Six-state clock model on the hyperkagome lattice, with J₁, J₂ and J₂′

The infinite hyperkagome lattice has sites (1,−1,−1), (2,0,−1), (−1,1,−1), (1,0,0), (0,1,0), (−1,2,0), (−1,−1,1), (0,0,1), (2,2,1), (0,−1,2), (2,1,2), (1,2,2), repeated with periods (4,0,0), (0,4,0) and (0,0,4), with metric R² = x² + y² + z². Each site has an angle φ that is a multiple of 60°, and H = Σ 2J cos(φᵢ − φⱼ), counting each pair once, with couplings labelled by symmetry class.

class | R² | example | pairs per site
1 | 2 | (1,0,0) to (0,1,0) | 2
2 | 6 | (2,0,−1) to (0,1,0) | 2
2′ | 6 | (1,0,0) to (−1,−1,1) | 1

Bound the ground-state energy per site, E₀, for (J₁, J₂, J₂′) = (3, 1, 1), (5, −1, −2) and (−6, 5, 5).

With spatial averages C = ⟨2cos(φᵢ − φⱼ)⟩, the energy per site is E = 2J₁C₁ + 2J₂C₂ + J₂′C₂′. An inequality that holds in every state of a small cluster can be averaged over all the cluster's symmetry images. That makes it a linear constraint on these moments in any configuration, periodic or not. Below, a, b, c, … are the values on a cluster's sites, in order, and brackets give the classes of their pairs. Each step adds a constraint that the last optimum violates, and minimizes E again. The steps were picked from a wider search, with the final certificate known.

For (3, 1, 1), E = 6C₁ + 2C₂ + C₂′. Term by term, E ≥ −18 at the moments (C₁, C₂, C₂′) = (−2, −2, −2).
On the equilateral triangle a (1,0,0), b (0,1,0), c (0,0,1) [all pairs in class 1], with [ab] for 2cos(a − b), [ab] + [ac] + [bc] ≥ −3 in all 6³ states, so L₁ = 1 + C₁ ≥ 0. It was −1 at the last optimum; now linear programming gives E ≥ −12 at (−1, −2, −2).
On the triangle a (2,0,−1), b (1,0,0), c (0,1,0) [ab, bc in class 1; ac in 2], [ab] + 2[ac] + [bc] ≥ −4 in all 6³ states, so L₂ = 2 + C₁ + C₂ ≥ 0. It was −1; now E ≥ −10 at (−1, −1, −2).
On (1,0,0), (0,1,0), (−1,−1,1) [ab in 1; bc in 2; ac in 2′], [ab] + 2[ac] + [bc] ≥ −4 in all 6³ states, so L₃ = 4 + C₁ + C₂ + 2C₂′ ≥ 0. It was −2; now E ≥ −9 at (−1, −1, −1).
On the tetrahedron a (1,0,0), b (0,1,0), c (−1,−1,1), d (0,0,1) [ab, ad, bd, cd in 1; bc in 2; ac in 2′], [ab] + [ac] + [ad] + 2[bc] + 2[bd] + 2[cd] ≥ −6 in all 6⁴ states, so L₄ = 6 + 6C₁ + 2C₂ + C₂′ ≥ 0. It was −3; now E ≥ −6 at (−1, −1, 2).
The certificate is E + 6 = L₄, in which no term is negative. From above, a search of periodic cells suggests φ = 300° at (3,3,1), (3,1,3), (1,3,3); φ = 180° at (0,1,0), (2,1,2), (0,3,2); φ = 120° at (1,0,0), (3,2,0), (1,2,2); otherwise φ = 0°, with periods (4,0,0), (0,4,0), (0,0,4) (12-site cell). Per cell 2cos(φᵢ − φⱼ) sums to −16 over 24, −16 over 24 and −8 over 12 pairs, and the moments are (−2/3, −2/3, −2/3), so E₀ = −6.
Relative to the ordering energy (a uniformly random configuration’s energy minus this one’s), 6, the gap went 200%, 100%, 67%, 50%, 0, and dropping one constraint reopens it to 50% (L₄).

For (5, −1, −2), E = 10C₁ − 2C₂ − 2C₂′. With L₁ to L₄, E ≥ −18 at (−1, 2, 2).
On the sites of L₃, [ab] − [ac] − 2[bc] ≥ −4 in all 6³ states, so L₅ = 4 + C₁ − 2C₂ − C₂′ ≥ 0. It was −3; now E ≥ −15 at (−1, 1/2, 2).
On the sites of L₃, [ab] − 2[ac] − [bc] ≥ −4 in all 6³ states, so L₆ = 4 + C₁ − C₂ − 2C₂′ ≥ 0. It was −3/2; now E ≥ −14 at (−1, 1, 1).
On the sites of L₄, 2[ab] − [ac] + 2[ad] − [bc] + 2[bd] − [cd] ≥ −6 in all 6⁴ states, so L₇ = 6 + 5C₁ − C₂ − C₂′ ≥ 0. It was −1; now E ≥ −12 at (−1, 2, −1).
The certificate is E + 12 = 2L₇. Take φ = 300° at (1,0,0), (2,2,1), (0,3,2), (3,1,3); φ = 180° at (0,1,0), (3,3,1), (1,2,2), (2,0,3); otherwise φ = 60°, with periods (4,0,0), (0,4,0), (0,0,4) (12-site cell). Per cell 2cos(φᵢ − φⱼ) sums to −24 over 24, 48 over 24 and −12 over 12 pairs, which matches the optimum, so E₀ = −12.
Relative to the ordering energy, 12, the gap went 50%, 25%, 17%, 0, and dropping one constraint reopens it to 17% (L₇). For general couplings the multipliers are 2J₁ + 5J₂′ on L₁, −J₂′ on L₇ and J₂′ − 2J₂ on (2 − C₂). Varying J₂′ alone, the proof holds for −2 ≤ J₂′ ≤ 0.

For (−6, 5, 5), E = −12C₁ + 10C₂ + 5C₂′. With L₁ to L₇, E ≥ −54 at (2, −2, −2).
On the sites of L₂, −[ab] + 2[ac] − [bc] ≥ −4 in all 6³ states, so L₈ = 2 − C₁ + C₂ ≥ 0. It was −2; now E ≥ −34 at (2, 0, −2).
On (1,−1,−1), (1,0,0), (0,1,0) [ab, bc in 1; ac in 2′], −[ab] + 2[ac] − [bc] ≥ −4 in all 6³ states, so L₉ = 2 − C₁ + C₂′ ≥ 0. It was −2; now E ≥ −57/2 at (1/2, −3/2, −3/2).
On a (−1,1,−1), b (1,0,0), c (0,1,0), d (−1,2,0), e (0,0,1), add these lines, whose means follow the arrows:
  2([ad] + [be]) − 4([bc] + [cd]) − 7([ac] + [ce]) → −18C₁
  6([ab] + [de]) → 12C₂
  6[ae] → 6C₂′
Over 6⁵ states the least sum is −32, so L₁₀ = 16 − 9C₁ + 6C₂ + 3C₂′ ≥ 0. It was −2; now E ≥ −157/6 at (1/6, −11/6, −7/6).
On the sites of L₁₀, add:
  3([ad] + [be]) − 4([bc] + [cd]) − 6([ac] + [ce]) → −14C₁
  7([ab] + [de]) → 14C₂
  7[ae] → 7C₂′
Over 6⁵ states the least sum is −34, so L₁₁ = 34 − 14C₁ + 14C₂ + 7C₂′ ≥ 0. It was −13/6; now E ≥ −530/21 at (10/21, −32/21, −6/7).
The certificate is E + 530/21 = (2/3)L₁₀ + (3/7)L₁₁. Take φ = 300° at (2,8,−1), (0,1,0), (4,1,0), (7,2,0), (1,4,0), (3,6,0), (−1,−5,1), (0,0,1), (2,2,1), (6,2,1), (−2,1,2), (1,2,2), (−1,−3,3), (−5,1,3), (0,−1,6); φ = 180° at (0,7,−2), (1,−1,−1), (3,5,−1), (−1,2,0), (2,−2,1), (−2,2,1), (3,3,1), (1,−2,2), (0,7,2), (2,9,2), (1,3,3), (2,4,3), (1,0,4), (0,−4,5), (1,−2,6); φ = 120° at (0,3,−2), (2,5,−2), (2,0,−1), (3,1,−1), (1,−4,0), (−1,−2,0), (3,−2,0), (0,9,0), (2,−6,1), (−2,−2,1), (−1,3,1), (0,8,1), (1,−6,2), (3,5,3), (0,−3,4); φ = 0° at (0,−1,−2), (1,2,−2), (1,7,−1), (−1,−6,0), (5,4,0), (3,−5,1), (4,0,1), (2,6,1), (6,6,1), (0,−1,2), (2,1,2), (1,6,2), (1,−5,3), (−6,0,3), (−1,1,3); φ = 240° at (1,3,−1), (2,4,−1), (0,−3,0), (1,0,0), (5,0,0), (3,2,0), (0,−4,1), (7,3,1), (3,7,1), (0,−5,2), (−2,−3,2), (2,−3,2), (1,7,3), (2,8,3), (3,9,3), (0,1,4), (0,0,5), (1,2,6); otherwise φ = 60°, with periods (4,0,4), (−4,4,4), (4,12,−4) (96-site cell). Per cell 2cos(φᵢ − φⱼ) sums to 76 over 192, −268 over 192 and −88 over 96 pairs, and the moments are (19/48, −67/48, −11/12), so −530/21 ≤ E₀ ≤ −559/24. The gap, (2/3)·(21/16) + (3/7)·(5/2) = 109/56, comes from L₁₀ = 21/16 and L₁₁ = 5/2. The search did not close it.
Relative to the ordering energy, 559/24, the gap went 132%, 46%, 22%, 12%, 8.4%, and dropping one constraint widens it to 14% (L₁₀) or 12% (L₁₁). The simpler choice of φ = 300° at (1,2,−2), (1,4,0), (0,5,0), (3,10,0), (3,−5,1), (0,0,1), (2,6,1), (0,−5,2), (2,1,2), (1,−9,3), (2,0,7), (3,1,7); φ = 240° at (1,2,−6), (2,1,−2), (3,−10,0), (1,8,0), (0,9,0), (3,−1,1), (0,4,1), (2,10,1), (0,−1,2), (1,−5,3), (2,0,3), (3,1,3); φ = 180° at (2,1,−6), (2,0,−1), (3,1,−1), (3,−6,0), (2,−10,1), (3,3,1), (0,8,1), (1,−10,2), (0,3,2), (1,−1,3), (1,0,12), (0,1,12); φ = 120° at (2,1,−10), (2,0,−5), (3,1,−5), (0,3,−2), (3,−2,0), (2,−6,1), (3,7,1), (1,−6,2), (1,3,3), (1,0,8), (0,1,8), (0,0,13); φ = 60° at (2,0,−9), (3,1,−9), (0,3,−6), (1,3,−1), (3,2,0), (2,−2,1), (3,11,1), (1,−2,2), (1,0,4), (0,1,4), (0,0,9), (2,1,10); otherwise φ = 0°, with periods (4,0,0), (0,4,4), (0,12,−12) (72-site cell) has moments (1/3, −5/3, −1/2), so the certificate's nonzero terms are L₁₀ = 3/2 and L₁₁ = 5/2, and it lies (2/3)·(3/2) + (3/7)·(5/2) = 29/14 above the lower bound.

The searches whose results were kept took 2 s.